Casimir bounds for spins 5/2 on a Möbius ladder with 5 rungs

All 10 sites have spin s = 5/2. H = Σ J Sᵢ·Sⱼ over 15 bonds:
J = 2 on 1–2, 1–10, 2–3, 3–4, 4–5, 5–6, 6–7, 7–8, 8–9, 9–10
J = 1 on 1–6, 2–7, 3–8, 4–9, 5–10
Bound E₀, the lowest of its 6.0×10⁷ energies, by splitting H into solvable pieces.

Bounds, including those in the coupled state's steps, are rounded outwards (lower ones down, upper ones up). Gaps, the slack and its shares come from the printed numbers.

If H is a sum of pieces, E₀ is at least the sum of their lowest eigenvalues. S(A) sums the spins on the sites A, so S(A)² = Σ s(s+1) + 2Σ Sᵢ·Sⱼ. Two such spins of sizes a and b, coupled to c (written a ⊗ b → c), have S(A)·S(B) = [c(c+1) − a(a+1) − b(b+1)]/2. Images are under the 20 symmetries generated by (2 10)(3 9)(4 8)(5 7) and (1 2 3 4 5 6 7 8 9 10).

Minimizing each bond, E₀ ≥ −10×2×(5/2)×(5/2 + 1) − 5×(5/2)×(5/2 + 1) = −218.75. That would need S₁·S(2,6,10) = −3×8.75 = −26.25, below its minimum −21.25.

A star is a site with some of its neighbours. A linear program shares the couplings among stars:
  0.5 S₁·S(2,6,10) ≥ −0.5×(5/2)×(15/2 + 1) = −10.625 [10 images]
  0.5 S₁·S(2,10) ≥ −0.5×(5/2)×(5 + 1) = −7.5 [10 images]
Pairs in several pieces get their full J: 4×0.5 = 2 on 1–2; 2×0.5 = 1 on 1–6 (and pairs equivalent by symmetry). So E₀ ≥ −10×10.625 − 10×7.5 = −181.25. Bicliques such as S(1,5)·S(6,10) gain nothing.

Any state's mean energy bounds E₀ from above. A collinear state with 2, 4, 6, 8, 10 down satisfies every bond and gives −10×12.5 − 5×6.25 = −156.25. In a coupled state Sᵢ acts as gᵢS(A) (projection theorem), with g = 1 at first. Joining A to B adds the energy K times the product S(A)·S(B), where K = Σ J gᵢgⱼ over the bonds between them:
  Align S(1,5,7) to 15/2: g = 1/3.
  Align S(2,4,8) to 15/2: g = 1/3.
  S(2,4,8) with S₃, 15/2 ⊗ 5/2 → 5: product (30 − 63.75 − 8.75)/2 = −21.25, K = 2×2×(1/3) + 1×(1/3) = 5/3, energy −425/12; g scales by (63.75 − 21.25)/30 = 17/12 and −5/12.
  S(2,3,4,8) with S₁₀, 5 ⊗ 5/2 → 15/2: product (63.75 − 30 − 8.75)/2 = 12.5, K = 0, energy 0; g scales by (30 + 12.5)/63.75 = 2/3 and 1/3.
  S(1,5,7) with S₆, 15/2 ⊗ 5/2 → 5: product (30 − 63.75 − 8.75)/2 = −21.25, K = 1×(1/3) + 2×2×(1/3) = 5/3, energy −425/12; g scales by (63.75 − 21.25)/30 = 17/12 and −5/12.
  S(1,5,6,7) with S₉, 5 ⊗ 5/2 → 15/2: product (63.75 − 30 − 8.75)/2 = 12.5, K = 0, energy 0; g scales by (30 + 12.5)/63.75 = 2/3 and 1/3.
  S(1,5,6,7,9) with S(2,3,4,8,10), 15/2 ⊗ 15/2 → 0: product (0 − 63.75 − 63.75)/2 = −63.75, K = 3×2×(17/54)×(17/54) + 2×2×(17/54)×(1/3) + 2×1×(17/54)×(1/3) + 1×(17/54)×(17/54) + 2×(1/3)×(1/3) = 4507/2916, energy < −98.53.
So E₀ ≤ −2×425/12 − 98.53 < −169.36, with S = 0.

method | certified E₀ | relative gap to −174.33
15 bonds | ≥ −218.75 | 25%
+ 40 stars | ≥ −181.25 | 4.0%
+ 5 bicliques | ≥ −181.25 | 4.0%
+ mixtures of S(A)², S(B)², S(A)·S(B) (<0.1 s) | ≥ −181.25 | 4.0%
SDP, ⟨O†O⟩ ≥ 0 for O linear in the spins (5 moments, <0.1 s) | ≥ −218.76 | 25%
SDP, O quadratic (76 moments, <0.1 s) | ≥ −174.59 | 0.15%
collinear | ≤ −156.25 | 10%
coupled | ≤ −169.36 | 2.9%
matrix-product state (80 multiplets kept, S = 0, 1 s) | ≤ −174.33 | 0

Uncertified ⟨Sᵢ·Sⱼ⟩, averaged over images, in the matrix-product state (coupled state in brackets): −7.10 (−6.78) on 1–2, −6.47 (−6.77) on 1–6. The last split's slack, −174.33 + 181.25 = 6.92, divides among its pieces by how far their means in that state (from unrounded correlations) exceed their minima:
piece | mean | minimum | share with images
0.5 S₁·S(2,10) | −7.098 | −7.5 | 58%
0.5 S₁·S(2,6,10) | −10.335 | −10.625 | 42%